Testing whether energies add for a sech-type well on the line

(a) A particle on the line has H = −d²/dx² + V with V = −8 sech²x − 16 sech⁴x (ħ²/2m = 1). E₀ is its lowest energy. The ground state has no node, so work among even states. Put y = sech²x ∈ (0, 1], so that y′ = −2y tanh x, tanh²x = 1 − y and V = −8y − 16y². Let e₁ and e₂ be the corresponding energies with V replaced by V₁ = −16y² and by V₂ = −8y. Prove or refute the claim E₀ ≥ e₁ + e₂.
(b) As in (a), with V = −20 sech²x − 16 sech⁴x (which becomes −20y − 16y²), V₁ = −20y and V₂ = −16y².
(c) As in (a), with V = −60 sech²x − 16 sech⁴x (which becomes −60y − 16y²), V₁ = −60y and V₂ = −16y².

Bounds are rounded outwards (lower ones down, upper ones up). Percentages and bounds on e₁ + e₂ come from the rounded numbers as printed.

(a) Adding the two Hamiltonians counts the kinetic energy twice, so the claim is not automatic. For real W(x), integrating ‖ψ′ + Wψ‖² by parts gives H = A†A + U, with A = d/dx + W and U = V + W′ − W². As A†A ≥ 0, H ≥ inf U, and a number lies under U if the difference can be written with no negative term.

For V₁. With W = ay tanh x, U = −2ay + (−a² + 3a − 16)y² + a²y³, and inf U is largest near a = 4.51. For W = (14y/3) tanh x,
  W′ = 14y² − 28y/3 and W² = 196y²/9 − 196y³/9
  U = −28y/3 − 214y²/9 + 196y³/9
  U + 59/5 = 59/5 − 28y/3 − 214y²/9 + 196y³/9 = (y − 9/10)²(2071/360 + 196y/9) + (3481/360)(y − 507/590)² ≥ 0
so e₁ ≥ −59/5 = −11.8.

For V₂. With W = a tanh x, U = −a² + (a² + a − 8)y, and inf U is largest near a = 2.37. For W = (19/8) tanh x,
  W′ = 19y/8 and W² = 361/64 − 361y/64
  U = y/64 − 361/64
  U + 361/64 = y/64 ≥ 0
so e₂ ≥ −361/64 > −5.65.

For V. The state ψ = (sech x)^a has ⟨yⁿ⁺¹⟩/⟨yⁿ⟩ = 2(a + n)/(2a + 2n + 1), and kinetic energy a²/(2a + 1). So ⟨H⟩ = a²/(2a + 1) − 16a/(2a + 1) − 64a(a + 1)/((2a + 1)(2a + 3)), which has a minimum near a = 5.31, and a = 5 gives E₀ ≤ 25/11 − 80/11 − 1920/143 = −2635/143 < −18.42.

So E₀ ≤ −18.42 < −17.45 ≤ e₁ + e₂, and the claim is false. Numerically (uncertified) e₁ ≈ −11.180, e₂ ≈ −5.628 and E₀ ≈ −18.437, so the sum is off by 29% of the zero-point energy (5.56).

(b) For V₁. With W = a tanh x, U = −a² + (a² + a − 20)y, and inf U is largest near a = 4.00. For W = 4 tanh x,
  W′ = 4y and W² = 16 − 16y
  U = −16
so e₁ ≥ −16.

For V₂. With W = ay tanh x, U = −2ay + (−a² + 3a − 16)y² + a²y³, and inf U is largest near a = 4.51. For W = (9y/2) tanh x,
  W′ = 27y²/2 − 9y and W² = 81y²/4 − 81y³/4
  U = −9y − 91y²/4 + 81y³/4
  U + 95/8 = 95/8 − 9y − 91y²/4 + 81y³/4 = (y − 9/10)²(137/10 + 81y/4) + (389/500 − 297y/400) ≥ 0
so e₂ ≥ −95/8 > −11.88.

For V. The state ψ = (sech x)^a has ⟨yⁿ⁺¹⟩/⟨yⁿ⟩ = 2(a + n)/(2a + 2n + 1), and kinetic energy a²/(2a + 1). So ⟨H⟩ = a²/(2a + 1) − 40a/(2a + 1) − 64a(a + 1)/((2a + 1)(2a + 3)), which has a minimum near a = 6.32, and a = 6 gives E₀ ≤ 36/13 − 240/13 − 896/65 = −1916/65 < −29.47.

So E₀ ≤ −29.47 < −27.88 ≤ e₁ + e₂, and the claim is false. Numerically (uncertified) e₁ ≈ −16.000, e₂ ≈ −11.180 and E₀ ≈ −29.486, so the sum is off by 35% of the zero-point energy (6.51).

(c) For V₁. With W = a tanh x, U = −a² + (a² + a − 60)y, and inf U is largest near a = 7.26. For W = (29/4) tanh x,
  W′ = 29y/4 and W² = 841/16 − 841y/16
  U = −841/16 − 3y/16
  U + 211/4 = 3/16 − 3y/16 = (3/16)(1 − y) ≥ 0
so e₁ ≥ −211/4 = −52.75.

For V₂. With W = ay tanh x, U = −2ay + (−a² + 3a − 16)y² + a²y³, and inf U is largest near a = 4.51. For W = 5y tanh x,
  W′ = 15y² − 10y and W² = 25y² − 25y³
  U = −10y − 26y² + 25y³
  U + 597/50 = 597/50 − 10y − 26y² + 25y³ = (y − 17/20)²(33/2 + 25y) + (3/160 − y/80) ≥ 0
so e₂ ≥ −597/50 = −11.94.

For V. The state ψ = (sech x)^a has ⟨yⁿ⁺¹⟩/⟨yⁿ⟩ = 2(a + n)/(2a + 2n + 1), and kinetic energy a²/(2a + 1). So ⟨H⟩ = a²/(2a + 1) − 120a/(2a + 1) − 64a(a + 1)/((2a + 1)(2a + 3)), which has a minimum near a = 8.87, and a = 9 gives E₀ ≤ 81/19 − 1080/19 − 1920/133 = −8913/133 < −67.01.

So E₀ ≤ −67.01 < −64.69 ≤ e₁ + e₂, and the claim is false. Numerically (uncertified) e₁ ≈ −52.738, e₂ ≈ −11.180 and E₀ ≈ −67.016, so the sum is off by 34% of the zero-point energy (8.98).